Ground state of a quantum graph with one independent loop and six Dirichlet ends

The wires are AB, AC, AD, BH, CE, DG, EF, GH, GI, HJ, IK, KL, BO, CO, DO, EO, IO, KO of length 1. On each, the Hamiltonian is −d²/dx². At an end marked O, ψ = 0. At the vertices A to L, ψ is continuous and its outgoing slopes add up to zero. Bound the lowest level λ₁.

Bounds are rounded outwards (lower ones down, upper ones up), and the tabulated energies are rounded up. Gaps come from the printed bounds.

The total length is 18, and cutting EF, HJ or KL would isolate a part from O, so rearrangement onto an interval with one free end gives λ₁ ≥ π²/1296 ≥ 0.00761.

The torsion function w solves −w″ = 1. Its vertex values, named after the vertices, obey Σ(own − neighbour's)/ℓ = Σℓ/2, summed over a vertex's wires, of lengths ℓ:

6A − 2B − 2C − 2D = 3
−2A + 6B − 2H = 3
−2A + 6C − 2E = 3
−2A + 6D − 2G = 3
−2C + 6E − 2F = 3
−2E + 2F = 1
−2D + 6G − 2H − 2I = 3
−2B − 2G + 6H − 2J = 3
−2G + 6I − 2K = 3
−2H + 2J = 1
−2I + 6K − 2L = 3
−2K + 2L = 1

So (A, B, C, D, E, F, G, H, I, J, K, L) = (340, 321, 242, 298, 227, 280, 395, 464, 264, 517, 238, 291)/106.

wire | ℓ | w, with x from the first end | maximum | ∫w | ∫w²
AB | 1 | 170/53 + 17x/53 − x²/2 | 3.259 at x = 17/53 | 3.2013 | 10.252
AC | 1 | 170/53 − 45x/106 − x²/2 | 3.208 at A | 2.8286 | 8.074
AD | 1 | 170/53 + 11x/106 − x²/2 | 3.213 at x = 11/106 | 3.0928 | 9.580
BH | 1 | 321/106 + 98x/53 − x²/2 | 4.377 at H | 3.7862 | 14.488
CE | 1 | 121/53 + 19x/53 − x²/2 | 2.347 at x = 19/53 | 2.2956 | 5.273
DG | 1 | 149/53 + 75x/53 − x²/2 | 3.726 at G | 3.3522 | 11.308
EF | 1 | 227/106 + x − x²/2 | 2.642 at F | 2.4748 | 6.147
GH | 1 | 395/106 + 61x/53 − x²/2 | 4.377 at H | 4.1352 | 17.137
GI | 1 | 395/106 − 39x/53 − x²/2 | 3.726 at G | 3.1918 | 10.316
HJ | 1 | 232/53 + x − x²/2 | 4.877 at J | 4.7107 | 22.213
IK | 1 | 132/53 + 27x/106 − x²/2 | 2.523 at x = 27/106 | 2.4513 | 6.015
KL | 1 | 119/53 + x − x²/2 | 2.745 at L | 2.5786 | 6.671
BO | 1 | 321/106 − 134x/53 − x²/2 | 3.028 at B | 1.5975 | 3.318
CO | 1 | 121/53 − 189x/106 − x²/2 | 2.283 at C | 1.2248 | 1.936
DO | 1 | 149/53 − 245x/106 − x²/2 | 2.811 at D | 1.4890 | 2.877
EO | 1 | 227/106 − 87x/53 − x²/2 | 2.142 at E | 1.1541 | 1.715
IO | 1 | 132/53 − 211x/106 − x²/2 | 2.491 at I | 1.3286 | 2.284
KO | 1 | 119/53 − 185x/106 − x²/2 | 2.245 at K | 1.2060 | 1.876

For a positive function, the least value of −w″/w is a lower bound (Barta), so λ₁ ≥ 1/max w ≥ 0.2050. As a trial state, w gives λ₁ ≤ ∫w/∫w² ≈ 46.099/141.48, at most 0.3259.

Grounding one more vertex (ψ = 0 there) gives a lowest level of at most λ₂. The new torsion function peaks at 3.620 for A, 2.793 for B, 4.450 for C, 3.665 for D, 4.719 for E, 4.802 for F, 17/7 for G, 2.418 for H, 4.022 for I, 2.624 for J, 4.566 for K and 4.731 for L. With H grounded it has A = 2010/961, B = 2301/1922, C = 1765/961, D = 1673/961, E = 3687/1922, F = 2324/961, G = 3135/1922, I = 1588/961, J = 1/2, K = 1755/961, L = 4471/1922 and peaks at F, so Barta gives λ₂ ≥ 0.413.

The energy of w is 46.099/141.48 ≈ 0.32583, and its variance is 18/141.48 − 0.32583² ≈ 0.02106. Temple's bound is 0.32583 − 0.02106/(0.413 − 0.32583), so λ₁ ≥ 0.0842, no better than Barta's 0.2050. Each further step solves −v″ = w and replaces w by v. The table gives its energy and variance, and Temple's bound both with λ₂ ≥ 0.413 and with λ₂ ≥ 0.632, which an exact count of levels proves.

step | upper | variance | lower, with 0.413 | with 0.632 | smaller gap/upper | time so far
1 | 0.32584 | 0.02106 | 0.0842 | 0.2570 | 21% | <1 ms
2 | 0.3110 | 0.00131 | 0.2981 | 0.3069 | 1.3% | 3 ms
3 | 0.30833 | 0.0002534 | 0.30590 | 0.30754 | 0.26% | 5 ms
4 | 0.307795 | 5.05×10⁻⁵ | 0.30731 | 0.30763 | 0.054% | 7 ms